The transverse-field Ising model on a hexagonal prism, at Γ = 2

With Pauli matrices on 12 sites, H = C − Γ Σ Xᵢ and C = Σ J ZᵢZⱼ over 18 bonds:
J = 2 on 1–2, 1–6, 2–3, 3–4, 4–5, 5–6, 7–8, 7–12, 8–9, 9–10, 10–11, 11–12
J = −1 on 1–7, 2–8, 3–9, 4–10, 5–11, 6–12
Bound the lowest energy E₀.

Bounds are rounded outwards (lower ones down, upper ones up), and the values g(b) are rounded down before they are summed. Errors come from the printed bounds.

C is least, −30, in 2 configurations, such as {1,3,5,7,9,11} down. So −30 − 12×2 = −54 ≤ E₀ ≤ −30. Give each site half of its bonds' energy, of size at most ½Σ|J|. Xᵢ anticommutes with that, so E₀ ≥ −12×√(2² + 2.5²) ≥ −38.419.

No off-diagonal element is positive, so E₀ ≥ min Hψ/ψ over configurations, for any ψ > 0 (Barta). Take ψ = r^(C/2) with r = 0.811. If flipping site i raises C by 2bᵢ, then Hψ/ψ = Σ g(bᵢ) with g(b) = −b/2 − 2×0.811ᵇ, which is at least −3.202 at b = 5, −2.567 at 3, −2.122 at 1, −1.967 at −1, −2.25 at −3, −3.201 at −5. The worst configuration at 7 of the 23 values of C:
C | configurations | down spins of the worst | Hψ/ψ
−30 | 2 | {1,3,5,7,9,11} | 12g(5) ≥ −38.424
−20 | 24 | {1,3,5,7,9} | 8g(5) + g(3) + 2g(1) + g(−5) ≥ −35.628
−18 | 26 | {2,4,6,7,8,10} | 6g(5) + 2g(3) + 2g(1) + 2g(−1) ≥ −32.524
−8 | 288 | {1,3,5,7,8} | 3g(5) + 3g(3) + 2g(1) + 2g(−1) + g(−3) + g(−5) ≥ −30.936
0 | 656 | {1,3,4,5,7} | 4g(5) + 2g(1) + 2g(−1) + 4g(−5) ≥ −33.79
8 | 288 | {1,2,3,4,7} | g(5) + 4g(1) + 2g(−1) + g(−3) + 4g(−5) ≥ −30.678
30 | 2 | {1…6} | 12g(−5) ≥ −38.412
The other 16 values of C give at least −34.994, so Barta's bound is E₀ ≥ −38.424.

The eigenvector certifies −34.92679 ≤ E₀ ≤ −34.92678. It has mean X ≈ 0.42, and weight ≈ 0.58 on the 2 minima of C. Optimized Barta and Rayleigh bounds, with sizes counted after symmetry, and errors from that upper end relative to the 4.92678 that it gains below −30:
  log ψ ∝ C (1 parameter): −38.419 (71%) and −33.715 (25%)
  a weight per bond (2 parameters): −38.419 (71%) and −33.841 (22%)
  + ZᵢZⱼ at distance 2 (4 parameters): −35.659 (15%) and −34.648 (5.7%)
  + all ZᵢZⱼ (7 parameters): −35.436 (10%) and −34.771 (3.2%)
  + any function of each bᵢ (8 parameters): −35.161 (4.8%) and −34.851 (1.5%)
Minimizing ⟨H⟩ subject only to ⟨O†O⟩ ≥ 0 needs no enumeration. It gives −35.614 (14%; 22 moments) with O spanned by 1 and single Paulis, −35.614 (14%; 40 moments) with bond ZZ too and −35.011 (1.7%; 216 moments, 0.5 s) with all bond strings.

The two simple lower bounds at other fields, each retuned:
Γ | anticommutation ≥ | r | Barta ≥ | E₀ ≤
0.25 | −30.15 | 0.55 | −30.16 | −30.07
1 | −32.32 | 0.72 | −32.33 | −31.20
3 | −46.87 | 0.8593 | −46.87 | −41.74
10 | −123.70 | 0.9517 | −123.71 | −121.36